A ground-state bootstrap for a spin-½ chain with XIZ, ZIX, XZ, ZX and X terms

Each site n ∈ ℤ has a spin ½, with Pauli matrices Xₙ, Yₙ, Zₙ, and

H = Σₙ [XₙZₙ₊₂ + ZₙXₙ₊₂ + 2 (XₙZₙ₊₁ + ZₙXₙ₊₁) − 0.5 Xₙ].

Without a trial state, bound ⟨Zₙ⟩ and the energy per site, e, in every translation-invariant ground state.

Bounds are rounded outwards (lower ones down, upper ones up). Widths and percentages come from the printed bounds.

A ground state is stationary and no local operator A can lower its energy, so ⟨[H, A]⟩ = 0 and ⟨A†[H, A]⟩ ≥ 0. Here

[H, Xₙ] = 2i(2Xₙ₋₁Yₙ + 2YₙXₙ₊₁ + Xₙ₋₂Yₙ + YₙXₙ₊₂),
[H, Yₙ] = 2i(−0.5Zₙ − 2Xₙ₋₁Xₙ + 2Zₙ₋₁Zₙ − 2XₙXₙ₊₁ + 2ZₙZₙ₊₁ − Xₙ₋₂Xₙ + Zₙ₋₂Zₙ − XₙXₙ₊₂ + ZₙZₙ₊₂),
[H, Zₙ] = 2i(0.5Yₙ − 2Zₙ₋₁Yₙ − 2YₙZₙ₊₁ − Zₙ₋₂Yₙ − YₙZₙ₊₂).

A semidefinite program over locally translation-invariant density matrices on four spins gives only ⟨Zₙ⟩ ≥ −1. Each line adds one equation, or the real part of one inequality, rescaled and with its strings translated to the origin. It was picked for its gain and brevity, from up to 12 violated ones tried at that step. Its value at the previous optimum and the program's new bound follow. Any last steps that gained almost nothing are left out.
- A = Y₁: ⟨Z₁ + 8X₁X₂ − 8Z₁Z₂ + 4X₁X₃ − 4Z₁Z₃⟩ = 0 (was −13.00), and now ⟨Zₙ⟩ ≥ −0.687.
- A = Y₁Z₂: ⟨4Z₁ + Y₁Y₂ − Z₁Z₂ − 4X₁X₂Z₃ − 2X₁Z₂X₃ − 4Y₁Y₂Z₃ − 2Z₁Y₂Y₃ + 6Z₁Z₂Z₃ − 2Y₁Y₂Z₄ − 2X₁X₃Z₄ + 2Z₁Z₃Z₄⟩ = 0 (was −2.20), and now ⟨Zₙ⟩ ≥ −0.684.
- A = Z₁Y₂ + iZ₁Z₂: ⟨2X₁ + 12Z₁ − X₁X₂ − 6X₁Z₂ − 10Z₁X₂ − 5X₁Z₃ − 5Z₁X₃ + 2X₁X₂Z₃ + 4Z₁X₂X₃ + 2Z₁X₃X₄⟩ ≥ 1 (was −11.51), and still ⟨Zₙ⟩ ≥ −0.684.
- A = Y₁X₂: ⟨4X₁ + Z₁X₂ + 6X₁X₂X₃ − 2X₁Y₂Y₃ − 4Y₁Y₂X₃ − 2Z₁X₂Z₃ − 4Z₁Z₂X₃ − 2Y₁Y₂X₄ + 2X₁X₃X₄ − 2Z₁Z₃X₄⟩ = 0 (was 0.77), and now ⟨Zₙ⟩ ≥ −0.682.

Starting afresh from ⟨Zₙ⟩ ≤ 1:
- A = Y₁: ⟨Z₁ + 8X₁X₂ − 8Z₁Z₂ + 4X₁X₃ − 4Z₁Z₃⟩ = 0 (was −11.00), and now ⟨Zₙ⟩ ≤ 0.729.
- A = Z₁Y₂: ⟨4Z₁ + Y₁Y₂ − Z₁Z₂ − 2X₁Z₂X₃ − 2Y₁Y₂Z₃ − 4Z₁X₂X₃ − 4Z₁Y₂Y₃ + 6Z₁Z₂Z₃ − 2Z₁X₂X₄ + 2Z₁Z₂Z₄ − 2Z₁Y₃Y₄⟩ = 0 (was 3.37), and now ⟨Zₙ⟩ ≤ 0.717.

Starting afresh from e ≤ 3.649:
- A = Y₁Z₂ + Z₁Y₂: ⟨2X₁ − 5X₁Z₂ − 5Z₁X₂ − 5X₁Z₃ − 5Z₁X₃ − X₁Z₄ − Z₁X₄⟩ ≥ 0 (was −13.47), and now e ≤ 0.961.
- A = Y₁ + 2Y₂ + iX₁X₂: ⟨5X₁ − 12X₁X₂ − 64X₁Z₂ − 24Y₁Y₂ − 64Z₁X₂ − 24X₁X₃ − 24X₁Z₃ − 24Z₁X₃ − 12X₁X₄⟩ ≥ 24 (was −39.75), and now e ≤ 0.190.
- A = Z₁ + iX₁Y₂ + iY₁Z₂: ⟨2X₁ + 2X₁X₂ − 14X₁Z₂ + 4Y₁Y₂ − 2Z₁X₂ + 4X₁X₃ − 7X₁Z₃ − 7Z₁X₃ + 2X₁X₄⟩ ≥ 4 (was −5.63), and now e ≤ 0.039.

The state may be averaged over complex conjugation and over the Pauli strings that commute with H, which settles many equations. With the remaining ones that fit the window (for single strings A within it), and the inequalities of all A on k adjacent spins, the bounds are as follows. Widths are those of e, relative to the estimate |e| ≈ 3.58256 from the trial state below.

spins | k | equations | ⟨Zₙ⟩ | e | width / |e| | time
3 | 1 | 1 | −0.687 to 0.729 | −3.802 to 0.001 | 106% | 0.05 s
4 | 2 | 5 | −0.666 to 0.698 | −3.649 to −1.197 | 68% | 0.1 s
5 | 3 | 22 | −0.660 to 0.685 | −3.5916 to −1.867 | 48% | 2 s
6 | 3 | 94 | −0.659 to 0.683 | −3.586 to −2.193 | 39% | 30 s

A matrix-product state of bond dimension 32 has ⟨Zₙ⟩ = −0.6581 and proves e ≤ −3.58256. On five spins:

conditions | ⟨Zₙ⟩
equations only | −0.663 to 0.695
equations, k = 1 | −0.662 to 0.692
equations, k = 2 | −0.661 to 0.689
equations, k = 3 | −0.660 to 0.685
e ≤ −3.58256 only | −0.689 to −0.616
equations, k = 3, e ≤ −3.58256 | −0.659 to −0.629

The interval from commutators, of width 1.345, is 18 times wider than the one from the trial energy, of width 0.073. On five spins positivity alone gives e ≥ −3.5932, and commutators raise that to −3.5916, closing about 15% of its gap to −3.58256. Without a trial state, the best bounds are −0.659 ≤ ⟨Zₙ⟩ ≤ 0.683 and −3.586 ≤ e ≤ −2.193. They come from the first table's row for six spins. The programs' certificates are not printed.